Is Seidl's plan optimal for three particles with a Lorentzian repulsion?

On a continuous line, the unit cells from x = 0 to 12 have constant densities ρ = A 0.05, B 0.1, C 0.15, D 0.3, E 0.4, F 0.5, G 0.5, H 0.4, J 0.3, K 0.15, L 0.1, M 0.05. Pairs at distance d repel with w = 72.25/(d² + 72.25). V is the least mean repulsion of any plan, a joint distribution of the 3 positions with density ρ.

Bounds on V are rounded outwards (lower ones down, upper ones up), and percentages come from the printed numbers. Numbers after “at least” are rounded down, and those after “within” up, as is the constant κ.

With ∫xρ = 18 and ∫x²ρ = 124.80, the mean d² of a pair is at most (124.80 − 324/3) = 16.8, which would need a fixed centre of mass. As w is falling and convex in d², V ≥ 2.434.

The running totals of ρ are 0.05, 0.15, 0.3, 0.6, 1, 1.5, 2, 2.4, 2.7, 2.85, 2.95, 3. Seidl's plan puts particles where they reach t, t + 1 and t + 2, for t uniform in (0, 1), moving linearly through
t | positions | repulsion, at the unrounded positions
0 | 0, 5, 7 | 2.286
0.05 | 1, 5.1, 7.13 | 2.416
0.15 | 2, 5.3, 7.38 | 2.527
0.3 | 3, 5.6, 7.75 | 2.616
0.4 | 3.33, 5.8, 8 | 2.628
0.5 | 3.67, 6, 8.33 | 2.628
0.6 | 4, 6.2, 8.67 | 2.628
0.7 | 4.25, 6.4, 9 | 2.616
0.85 | 4.63, 6.7, 10 | 2.527
0.95 | 4.88, 6.9, 11 | 2.416
1 | 5, 7, 12 | 2.286
Integrating over t gives V ≤ 2.5511491. The plan would be optimal if w were convex in d, but w is concave below d ≈ 4.91. The tangent at d = 8.5 stays under w down to 0, and using it on that stretch makes w convex and gives V ≥ 2.3882352. The two differ because neighbours come within 2.00.

A plan on cell centres becomes a continuous one, with the same distances, when all particles slide together across their cells. This one gives V ≤ 2.5235:
probability | cells | d | repulsion, rounded
0.05 | AGH | 6, 7, 1 | 0.6674 + 0.5959 + 0.9863 = 2.2496
0.1 | BGH | 5, 6, 1 | 0.7429 + 0.6674 + 0.9863 = 2.3966
0.15 | CGH | 4, 5, 1 | 0.8187 + 0.7429 + 0.9863 = 2.5479
0.1 | DFJ | 2, 5, 3 | 0.9475 + 0.7429 + 0.8892 = 2.5796
0.1 | DGH | 3, 4, 1 | 0.8892 + 0.8187 + 0.9863 = 2.6942
0.1 | DGJ | 3, 5, 2 | 0.8892 + 0.7429 + 0.9475 = 2.5796
0.1 | EFJ | 1, 4, 3 | 0.9863 + 0.8187 + 0.8892 = 2.6942
0.15 | EFK | 1, 5, 4 | 0.9863 + 0.7429 + 0.8187 = 2.5479
0.1 | EFL | 1, 6, 5 | 0.9863 + 0.6674 + 0.7429 = 2.3966
0.05 | EFM | 1, 7, 6 | 0.9863 + 0.5959 + 0.6674 = 2.2496

For a lower bound, take any plan and round each coordinate up or down at random, independently and without bias, to a mesh of spacing h. That adds a variance of h²/6 on average, so if w″ ≤ κ the repulsion rises by at most κh²/6 for each pair, or κh²/2 in all. Here w″ peaks at d² = 72.25, and κ = 0.00693 suffices. Whatever the plan, each cell's weight goes equally to its ends, giving node occupations m. So for any potential u on the nodes, the rounded plan costs at least the mesh bound, Σmu + min(repulsion − Σu), minimized over all their configurations. For h = 1, with an optimal u rounded:
x = 0, 1, 2, 3, 4, 5, 6, 7, 8, 9, 10, 11, 12: m = 0.025, 0.075, 0.125, 0.225, 0.35, 0.45, 0.5, 0.45, 0.35, 0.225, 0.125, 0.075, 0.025; u = 0, 0.1431, 0.2941, 0.4454, 0.5794, 0.6686, 0.7003, 0.6686, 0.5794, 0.4454, 0.2941, 0.1431, 0
Rounded down, Σmu is 1.65289 and the minimum is 0.85455, with particles at 0, 7 and 7.

Finer meshes, with upper bounds from sliding plans across cells of side h (the best of which stands for V in gap/V), give
h | nodes | mesh bound | κh²/2, rounded up | V ≥ | V ≤ | gap/V | time
1 | 13 | 2.5074 | 0.0035 | 2.5039 | 2.5235 | 0.78% | 0.02 s
1/2 | 25 | 2.5139 | 0.0009 | 2.5130 | 2.5180 | 0.20% | 0.02 s
1/4 | 49 | 2.51551 | 0.00022 | 2.51529 | 2.51652 | 0.049% | 0.05 s
1/8 | 97 | 2.51588 | 0.00006 | 2.51582 | 2.51613 | 0.012% | 0.2 s
1/16 | 193 | 2.515979 | 0.000014 | 2.515965 | 2.516041 | 0.0030% | 1 s
1/32 | 385 | 2.5160034 | 0.0000034 | 2.5160000 | 2.5160190 | 0.00076% | 6 s

In the finest mesh plan, particles can coincide, and the centre of mass has variance 0.35, against 0.95 in Seidl's. A particle's mean distance to its nearest neighbour, by its cell, is (uncertified)
cell | A | B | C | D | E | F | G | H | J | K | L | M
Seidl's plan | 4.55 | 3.70 | 2.95 | 2.40 | 2.10 | 2.13 | 2.13 | 2.10 | 2.40 | 2.95 | 3.70 | 4.55
mesh plan | 6.38 | 5.33 | 4.05 | 2.60 | 0.90 | 1.13 | 1.13 | 0.90 | 2.60 | 4.05 | 5.33 | 6.38

The best of these bounds are 2.5160000 ≤ V ≤ 2.5160190, so Seidl's plan is too high by at least 1.3%. Changing the range in w = s/(d² + s), and taking the better of the mesh h = 1/16 and the bounds from Seidl's plan:
s | V ≥ | V ≤ | Seidl's plan | which is
6.25 | 1.18584 | 1.18598 | 1.18598 | within 0.012%, but not proved optimal
25 | 2.0354 | 2.0356 | 2.0584 | too high by at least 1.1%
182.25 | 2.77042 | 2.77047 | 2.79483 | too high by at least 0.87%
650.25 | 2.9272 | 2.9273 | 2.9378 | too high by at least 0.35%